Vibrational levels v = 0 to 3 of ¹³³Cs²⁶Mg

The ²Σ⁺ state of ¹³³Cs²⁶Mg, not rotating and with electron spin ignored, is modelled in cm⁻¹ on the whole line by

H = −0.7756 d²/dx² + V, V = 460.6y² − 5y³ − 14y⁴ + 2y⁵ + 9y⁶, y = 1 − e⁻ˣ < 1.

Here x = 1(r − 4.676) for a bond length r in Å, and the reduced mass 21.734 u gives the kinetic coefficient K = 0.7756. V was fitted to CCSD(T)/def2-TZVPP energies from 4.08 to 5.49 Å (rms error 0.07 cm⁻¹ about its unrounded minimum) and made to keep a single well outside that range; the rounded numbers define H.

Enclose the eigenvalues E₀ < … < E₃. Could a single Morse curve have these 4 levels? All claims are about this model, not about experiment.

Bounds, including derived ones and any figure marked "at least", are rounded outwards (lower ones down, upper ones up). Unless stated otherwise, widths and differences come from the printed numbers.

A lower bound on E₃ from a trial function needs one on E₄ first. The Morse curve M = 452y² lies under V, since V − M ≈ 8.6y² − 5y³ − 14y⁴ + 2y⁵ + 9y⁶ is never negative for y ≤ 1 (Sturm's theorem). Its levels, 37.44709(v + ½) − 0.7756(v + ½)², are lower bounds by the min–max principle: E₀ ≥ 18.5, E₁ ≥ 54.4, E₂ ≥ 88.7, E₃ ≥ 121.5 and E₄ ≥ 152.8.

As trial functions take φ_v = exp(−(23.76 − v)x − 24.28e⁻ˣ) L_v^(47.52 − 2v)(48.56e⁻ˣ), with L a Laguerre polynomial. They are the eigenfunctions of a Morse curve close to 457.23(y − 0.000824)², and their mean energies ε and variances σ² are rational. Kato's inequalities, ε − σ²/(β − ε) ≤ E_v ≤ ε + σ²/(ε − α) for E_(v−1) ≤ α < ε < β ≤ E_(v+1), pass each level's best bound so far to its neighbour. Going down, the first step is 122.312369 − 0.02708/(152.8 − 122.312369) for E₃. Going up from E₀ ≤ 18.68862, the first step is 54.852114 + 0.01543/36.163494 for E₁.

v | ε | σ² | lower | upper
0 | 18.688610 | 0.009433 | 18.68834 | 18.68862
1 | 54.852114 | 0.01543 | 54.85166 | 54.85255
2 | 89.389095 | 0.01356 | 89.38868 | 89.38949
3 | 122.312369 | 0.02708 | 122.31148 | 122.31320

Lehmann's method uses all functions at once: if (H − λ)(H − 152.8) is negative on a j-dimensional space, at least j levels lie between λ and 152.8, and as at most 4 lie below that, E_(4−j) > λ. Take exp(−(20.76 + k)x − 24.28e⁻ˣ) for k = 0, …, N − 1, which span φ₀ to φ₃ at N = 4. With Ritz values from above, the widths, in parts per million of the fundamental (36.16 cm⁻¹), are as follows. The first row is the table above, and the others are taken before rounding. Only the first row's time includes optimizing the exponents.

functions | E₀ | E₁ | E₂ | E₃ | time
one each | 7.7 | 25 | 22 | 48 | 500 ms
N = 4 | 0.092 | 1.7 | 4.3 | 23 | 6 ms
N = 8 | <0.001 | 0.0027 | 0.070 | 2.8 | 9 ms
N = 12 | <0.001 | <0.001 | <0.001 | 0.0012 | 10 ms

Combining the same 4 functions divides the width by 84 for E₀, and by 2.1 for E₃. For v = 1, ε is provably below E_v (by 2.7×10⁻⁵), so the mean alone would have been a false upper bound. The best of these enclosures for ¹³³Cs²⁶Mg, rounded outwards, are:

v | E_v | E_v − 2E_(v−1) + E_(v−2)
0 | [18.688404, 18.688405] | –
1 | [54.852141, 54.852142] | –
2 | [89.389091, 89.389092] | [−1.626789, −1.626785]
3 | [122.311901, 122.311902] | [−1.614142, −1.614138]

A Morse spectrum has equal second differences, so these levels are not one. Extrapolating it from the lowest three gives 3E₂ − 3E₁ + E₀ for v = 3. That lies in [122.299251, 122.299258], and is too low by at least 0.012 cm⁻¹.

Gaps and ratios use the printed bounds unless stated. Intermediate decimals and uncertified values are each rounded from full precision.